Ground-state bootstrap of an anharmonic well in a magnetic field

A spinless particle of unit mass and charge moves in ℝ², with ħ = 1, in a uniform field B = 3 across the plane. H = ½(p − A)² + V, with A = ½B(−y, x) and
  V = −0.5x² + x⁴ + y² + 0.1x³.
Bound the ground energy E₀ on both sides.

Bounds, including those on V and trial energies, are rounded outwards (lower ones down, upper ones up). Widths, growth factors and percentages come from the printed numbers, and keep two significant digits.

Expanded,
  H = 0.5p_x² + 0.5p_y² − 1.5xp_y + 1.5yp_x + x⁴ + 0.1x³ + 0.625x² + 2.125y².
Means are averaged over the symmetry y → −y with complex conjugation. The equations of motion are
  i[H, x] = p_x + 1.5y
  i[H, y] = p_y − 1.5x
  i[H, p_x] = 1.5p_y − 4x³ − 0.3x² − 1.25x
  i[H, p_y] = −1.5p_x − 4.25y
and stationarity gives
  O = y: ⟨p_y⟩ − 1.5⟨x⟩ = 0
  O = p_x: 1.5⟨p_y⟩ − 4⟨x³⟩ − 0.3⟨x²⟩ − 1.25⟨x⟩ = 0
  O = xy: ⟨xp_y⟩ + ⟨yp_x⟩ − 1.5⟨x²⟩ + 1.5⟨y²⟩ = 0
  O = xp_x: ⟨p_x²⟩ + 1.5⟨xp_y⟩ + 1.5⟨yp_x⟩ − 4⟨x⁴⟩ − 0.3⟨x³⟩ − 1.25⟨x²⟩ = 0
  O = yp_y: ⟨p_y²⟩ − 1.5⟨xp_y⟩ − 1.5⟨yp_x⟩ − 4.25⟨y²⟩ = 0
No operator lowers the ground energy, so ⟨O†[H, O]⟩ ≥ 0:
  O = x − iy: −⟨xp_y⟩ + ⟨yp_x⟩ + 1.5⟨x²⟩ + 1.5⟨y²⟩ + 1 ≥ 0
  O = p_x + ip_y: −1.5⟨p_x²⟩ − 1.5⟨p_y²⟩ + 4⟨x³p_y⟩ + 0.3⟨x²p_y⟩ + 1.25⟨xp_y⟩ − 4.25⟨yp_x⟩ + 6⟨x²⟩ + 0.3⟨x⟩ + 2.75 ≥ 0
  O = p_x − ip_y: 1.5⟨p_x²⟩ + 1.5⟨p_y²⟩ − 4⟨x³p_y⟩ − 0.3⟨x²p_y⟩ − 1.25⟨xp_y⟩ + 4.25⟨yp_x⟩ + 6⟨x²⟩ + 0.3⟨x⟩ + 2.75 ≥ 0
  O = p_x − ix: −⟨p_x²⟩ + 1.5⟨xp_y⟩ − 1.5⟨yp_x⟩ − 4⟨x⁴⟩ − 0.3⟨x³⟩ + 4.75⟨x²⟩ + 0.3⟨x⟩ + 1.125 ≥ 0
  O = p_y − iy: −⟨p_y²⟩ + 1.5⟨xp_y⟩ − 1.5⟨yp_x⟩ − 4.25⟨y²⟩ + 2.625 ≥ 0

The lowest Landau level and V ≥ −0.077, which a sum of squares proves, give E₀ ≥ 1.423. With mixed moments, H equals 1.68 + v†Gv, where the positive pivots of G's Gaussian elimination show that it is a sum of squares:
  v = (p_y, ip_x, iy, x², x, 1), G = [0.5, −0.405, −1.02, 0, −0.75, 0; −0.405, 0.5, 0.75, −0.011, 0.825, 0.0111; −1.02, 0.75, 2.125, 0.005, 1.43, −0.005; 0, −0.011, 0.005, 1, 0.05, −0.392; −0.75, 0.825, 1.43, 0.05, 1.409, −0.011; 0, 0.0111, −0.005, −0.392, −0.011, 0.165], pivots ≈ 0.50, 0.17, 0.010, 1.0, 0.0035, 0.011
So E₀ ≥ 1.68.

By themselves, squares O†O with O above weight 2 add nothing, since their leading terms can't cancel. They count in the rows that impose both ⟨O†O⟩ ≥ 0 and ⟨O†[H, O]⟩ ≥ 0. The weights are 1 for x and 2 for y and each momentum. The table has the least and greatest ⟨H⟩ that the constraints allow, for all O up to a weight, from exactly checked semidefinite duals. The width between them is relative to E₀ − min V ≈ 1.94.

constraints | free moments | lower | upper | width | seconds
squares only | 11 | 1.69 | none | — | 0.01
both, weight 2 | 7 | 1.69 | 2.09 | 0.21 | 0.03
both, weight 3 | 15 | 1.8601 | 1.893 | 0.017 | 0.05
both, weight 4 | 24 | 1.863253 | 1.86376 | 2.6×10⁻⁴ | 0.09
both, weight 5 | 42 | 1.86328367 | 1.863315 | 1.6×10⁻⁵ | 0.3
both, weight 6 | 55 | 1.86328418 | 1.86328419 | 5.2×10⁻⁹ | 2

A trial state with 46 oscillator states a mode gives E₀ ≤ 1.86328419. With constraints left out at weight 4, each bound's distance from the opposite end of the best interval, [1.86328418, 1.86328419], grows by the factor in brackets:

restriction | lower | upper
momenta appear in no product | 1.849 (×460) | 2.09 (×480)
no product of two momenta | 1.86252 (×25) | 1.8656 (×4.9)
no O above weight 2 mixes variables | 1.8606 (×86) | 1.876 (×27)
⟨O†[H, O]⟩ ≥ 0 only to weight 3, stationarity kept | 1.8601 (×100) | 1.893 (×62)
⟨O†O⟩ only to weight 3 | 1.86242 (×28) | 1.8662 (×6.1)

With ⟨H⟩ at most the trial state's energy, the constraints bound other means, beside uncertified values.

mean of | certified at weight 4 | an optimum with squares only
L = xp_y − yp_x | [0.00593, 0.00626] | 0.087
x² + y² | [0.49595, 0.49620] | 0.60
x | [−0.03999, −0.03960] | −0.032
x² − y² | [0.01993, 0.02029] | 0.19
(x² + y²)² | [0.47779, 0.47800] | not fixed

The trial states (x + iy)ᵐ exp(−(x² + y²)/4v) have energies
  m = 0: 0.25/v + 2.75v + 3v² ≤ 1.875 at v = 0.24
  m = 1: 0.5/v − 1.5 + 5.5v + 9v² ≤ 2.416 at v = 0.23
At B = 0, weight 4 and a trial state put the ground energy in [1.220186, 1.220208], so the diamagnetic shift is in [0.6430761, 0.6430982]. Keeping the zero-field state adds B²⟨x² + y²⟩/8 ≈ 0.768, which is 19% above the shift's upper bound. In other fields, at weight 4:

B | E₀ | ⟨xp_y − yp_x⟩
1.5 | [1.40154, 1.40167] | [0.0028, 0.0030]
4.5 | [2.4714, 2.4729] | [0.0167, 0.0217]
6 | [3.1462, 3.1487] | [0.038, 0.051]